The order of the levels of the Hellmann pseudopotential

In the continuum in three dimensions, H = −½∇² + V(r) in atomic units, with V(r) = −1/r + 2e^(−r)/r. A level's label starts with its number of radial nodes plus ℓ + 1. In what order do the lowest levels come, and how short a proof does each step have?

Bounds are rounded outwards (lower ones down, upper ones up), and each staircase's heights away from the curve that it bounds, sometimes with an extra margin. Gaps between levels come from the printed numbers.

At a fixed energy ε, w = √r times the radial function obeys w″ = Qw in the variable ln r, with Q = (ℓ + ½)² + 2r²(V − ε). By Sturm's theorem its zeros count the sector's levels below ε, and raising Q can only remove zeros. So a staircase above Q can prove that one level is below ε, and a staircase below Q that the next is above. The table lists consecutive levels from a validated integration, with the running number of states, not counting spin. It then gives the gap to the next level, between the middles of their intervals and relative to the lower one's binding energy, a separating ε, and the fewest steps found for the two staircases, with at most 60 each and round radii.

level | E between | states | gap | ε | steps
1s | −0.1900 and −0.1899 | 1 | 44% | −0.13 | 5 + 4
2p | −0.1064 and −0.1063 | 4 | 30% | −0.09 | 9 + 10
2s | −0.07468 and −0.07467 | 5 | 27% | −0.061 | 11 + 6
3d | −0.05478 and −0.05477 | 10 | 9.3% | −0.053 | 28 + 24
3p | −0.04970 and −0.04969 | 13 | 21% | −0.044 | 15 + 20
3s | −0.03903 and −0.03902 | 14 | 20% | −0.034 | 18 + 5
4f | −0.031232 and −0.031231 | 21 | 1.2% | – | none found
4d | −0.030843 and −0.030842 | 26 | 6.9% | – | none found
4p | −0.02872 and −0.02871 | 29 | – | – | –

Three of these pairs of staircases are written out below. On a step of height ±k², let a be k times its length in ln r. Then y = w′/w becomes k(y + k tanh a)/(k + y tanh a) for +k², and k(y − k tan a)/(k + y tan a) for −k². A finite first step starts w at y = k, and the last step adds a zero if it's entered with y < −k. A wall is an infinitely high step, which starts w at zero or ends the count. Each row gives the radius where a step ends, its height (proved in interval arithmetic), a, the new y and the zeros so far. The proof itself uses unrounded a and y.

For 2p < −0.09, Q = 2.25 − 2r + 0.18r² + 4r e^(−r), and a staircase above Q must give at least one zero:
r | height | a | y | zeros
1.75 | 2.56 | – | 1.600 | 0
2.55 | 0.52 | 0.2715 | 1.128 | 0
3.3 | −0.88 | 0.2419 | 0.6914 | 0
4.2 | −1.9 | 0.3324 | 0.1837 | 0
7.3 | −2.72 | 0.9117 | −1.701 | 0
9.1 | −1.03 | 0.2237 | −3.121 | 0
11.5 | 3.06 | 0.4095 | −7.940 | 0
18 | 24.58 | 2.221 | 5.489 | 1
∞ | wall | – | – | 1

For 2s > −0.09, Q = 0.25 − 2r + 0.18r² + 4r e^(−r), and a staircase below Q must give at most one zero:
r | height | a | y | zeros
0.77 | 0.24 | – | 0.4899 | 0
1.2 | −0.45 | 0.2976 | 0.2321 | 0
1.6 | −1.2 | 0.3151 | −0.1169 | 0
2.1 | −2.13 | 0.3969 | −0.7539 | 0
2.8 | −3.26 | 0.5194 | −2.347 | 0
8.5 | −5.23 | 2.540 | −0.4545 | 1
10.5 | −3.74 | 0.4087 | −1.438 | 1
13 | −0.91 | 0.2037 | −2.375 | 1
17 | 4.66 | 0.5791 | −2.933 | 1
∞ | 18.26 | – | k ≈ 4.273 | 1

For 2s < −0.061, Q = 0.25 − 2r + 0.122r² + 4r e^(−r), and a staircase above Q must give at least two zeros:
r | height | a | y | zeros
1.15 | 0.56 | – | 0.7483 | 0
1.7 | −0.43 | 0.2563 | 0.4438 | 0
2.25 | −1.55 | 0.3490 | −0.008186 | 0
2.95 | −2.68 | 0.4434 | −0.7877 | 0
6 | −3.97 | 1.415 | 8.900 | 1
10.5 | −7.29 | 1.511 | −0.6456 | 1
12.5 | −5.68 | 0.4155 | −1.928 | 1
14.5 | −3.09 | 0.2609 | −3.389 | 1
17.5 | 2.62 | 0.3044 | −7.627 | 1
26.5 | 32.93 | 2.381 | 6.477 | 2
∞ | wall | – | – | 2

For 3d > −0.061, Q = 6.25 − 2r + 0.122r² + 4r e^(−r), and a staircase below Q must give no zeros:
r | height | a | y | zeros
3 | 1.94 | – | 1.393 | 0
4.2 | 0.25 | 0.1682 | 1.008 | 0
5.5 | −0.97 | 0.2656 | 0.5790 | 0
13.5 | −1.94 | 1.251 | −1.607 | 0
18.5 | 1.48 | 0.3833 | −2.248 | 0
∞ | 11 | – | k ≈ 3.317 | 0

For 3s < −0.034, Q = 0.25 − 2r + 0.068r² + 4r e^(−r), and a staircase above Q must give at least three zeros:
r | height | a | y | zeros
1 | 0.6 | – | 0.7746 | 0
1.35 | −0.2 | 0.1342 | 0.5788 | 0
1.7 | −0.9 | 0.2187 | 0.3241 | 0
2.05 | −1.7 | 0.2441 | −0.0006406 | 0
2.55 | −2.5 | 0.3451 | −0.5691 | 0
3.1 | −3.6 | 0.3706 | −1.479 | 0
5.9 | −4.7 | 1.395 | 4.817 | 1
7.3 | −9.1 | 0.6423 | 1.166 | 1
8.5 | −10.7 | 0.4978 | −0.5121 | 1
9.9 | −11.8 | 0.5237 | −2.731 | 1
19.5 | −12.8 | 2.425 | 0.2304 | 2
21.5 | −11.3 | 0.3282 | −0.8935 | 2
23.5 | −9.1 | 0.2683 | −1.876 | 2
26 | −5.7 | 0.2414 | −3.054 | 2
29 | −0.5 | 0.07722 | −4.669 | 2
34 | 10.9 | 0.5252 | −9.655 | 2
47 | 56.5 | 2.434 | 8.507 | 3
∞ | wall | – | – | 3

For 4f > −0.034, Q = 12.25 − 2r + 0.068r² + 4r e^(−r), and a staircase below Q must give no zeros:
r | height | a | y | zeros
6.7 | 1.93 | – | 1.389 | 0
9.7 | −0.75 | 0.3204 | 0.7190 | 0
21.5 | −2.46 | 1.248 | −1.676 | 0
28 | 0.68 | 0.2178 | −2.657 | 0
∞ | 9.56 | – | k ≈ 3.092 | 0